How a Zeeman field on P polarizes the rest of HGeP

HGeP is linear, in the order H–Ge–P along z. It has Ge–H = 1.53 Å and Ge–P = 2.01 Å. Ĥ is the Coulomb Hamiltonian of 10 electrons (38 more are frozen) in 9 orbitals: 10σ² 11σ² 12σ² 5π⁴ of Hartree–Fock (RHF) in cc-pVDZ, and the 4 virtual combinations closest to the STO-3G space. Its rounded integrals define a finite-basis problem, not the continuum one. Energies are in Eh, with totals counted from E(RHF) = −2416.588 Eh. The Fock levels are 10σ −0.809 (54% on P), 11σ −0.637 (45% on Ge), 12σ −0.424 (61% on P), 5π −0.316 (58% on P), 6π 0.139 (58% on Ge), 13σ 0.171 (36% on P) and 14σ 0.640 (52% on Ge). Percentages are uncertified weights of orbitals on atoms and, below, of vectors in excitations i → a of the RHF determinant (only the largest are listed).

ψ is the lowest of 1436 ¹A₁ states (in C₂v), with energy E₀. Let O_b be the valence spin S_z on atom b, in Löwdin-orthogonalized projections of the valence STO-3G functions. Adding −εO_a to Ĥ, where a is P, changes ⟨O_b⟩ by εR_b to first order. Bound R_b, first when b is H. Bounds are rounded outwards. Widths are taken from the printed bounds; other table entries, intermediate steps and diagnostics use unrounded values.

As an exception, the self-response's ratio to the uncoupled one comes from the printed numbers. Its range is rounded outwards.

R_b = 2⟨f|K⁻¹|g⟩, where K = Ĥ − E₀, and f and g are O_aψ and O_bψ, both triplets. An untimed diagonalization, then verified, supplies ψ and the gap in K ⪰ Δ for each symmetry in which f has a part:
symmetry | states | lowest state | Δ | f consists of | ‖f‖ | ‖g‖ | ⟨f, g⟩
³A₁ | 1880 | 90% 5π → 6π | 0.142 | 64% 5π → 6π and 11% 12σ → 13σ | 0.7051 | 0.3913 | −0.0093

For any x and y, with residuals r = f − Kx and s = g − Ky, J = ⟨f, y⟩ + ⟨x, s⟩ is off by ⟨r|K⁻¹|s⟩. As ‖2K⁻¹ − 1/Δ‖ ≤ 1/Δ, R_b lies in 2J + (⟨r, s⟩ ± ‖r‖‖s‖)/Δ (Barnsley–Robinson). With x = y = 0 this is (−0.009327 ± 0.7051×0.3913)/0.142 ≈ [−2.01, 1.88]. Taking x = f/ω, with f's mean excitation energy ω = 0.239, and y likewise, gives −0.1523 + (−0.01007 ± 0.7277×0.1904)/0.142 ≈ [−1.20, 0.76]. Later rows make J stationary in larger spaces: the span of O_cψ over all atoms c, or excitations of the determinant. Widths are relative to the uncertified R_b = −0.124.
x and y | dimension | ms | 2J | centre shift | ± | R_b | relative width | R_a
x = y = 0 | 0 | 9 | 0 | −0.066 | 1.943 | [−2.01, 1.88] | 3140% | [0.00, 7.01]
x ∝ f, y ∝ g | 1 | 17 | −0.152 | −0.071 | 0.976 | [−1.20, 0.76] | 1580% | [4.16, 11.63]
span of all O_cψ | 2 | 15 | −0.152 | −0.197 | 0.986 | [−1.34, 0.64] | 1600% | [4.17, 11.66]
singles | 8 | 34 | −0.078 | −0.113 | 2.318 | [−2.51, 2.13] | 3740% | [3.81, 16.29]
up to doubles | 73 | 34 | −0.11 | −0.061 | 2.198 | [−2.37, 2.03] | 3550% | [3.95, 16.05]
up to triples | 373 | 35 | −0.119 | −0.028 | 0.389 | [−0.54, 0.25] | 637% | [5.88, 7.99]
up to quadruples | 972 | 79 | −0.125 | 0.004 | 0.247 | [−0.37, 0.13] | 403% | [5.95, 7.28]
up to quintuples | 1568 | 180 | −0.1243 | −0.0009 | 0.0097 | [−0.135, −0.115] | 16% | [6.050, 6.089]

2J is no bound off the diagonal: it is too high in the row 'singles' and too low in 'x ∝ f, y ∝ g'. The 2 vectors made from the correlated ψ give an interval 2.2 times narrower than the 73 excitations of the determinant.

For all atoms, beside the uncertified sum over uncoupled RHF orbitals:
b | bonds from P | ⟨f, g⟩ | uncoupled | x ∝ f, y ∝ g | span of all O_cψ | up to quintuples | first of all the trial spaces to fix the sign
P | 0 | 0.4971 | 1.350 | [4.16, 11.63] | [4.17, 11.66] | [6.050, 6.089] | x ∝ f, y ∝ g
Ge | 1 | −0.4878 | −1.299 | [−10.33, −3.44] | [−11.24, −3.88] | [−5.965, −5.923] | x ∝ f, y ∝ g
H | 2 | −0.0093 | −0.051 | [−1.20, 0.76] | [−1.34, 0.64] | [−0.135, −0.115] | up to quintuples

Alternation of the sign with the number of bonds provably fails at H. By the best bounds on R_a, the self-response is 4.48 to 4.52 times the uncoupled one.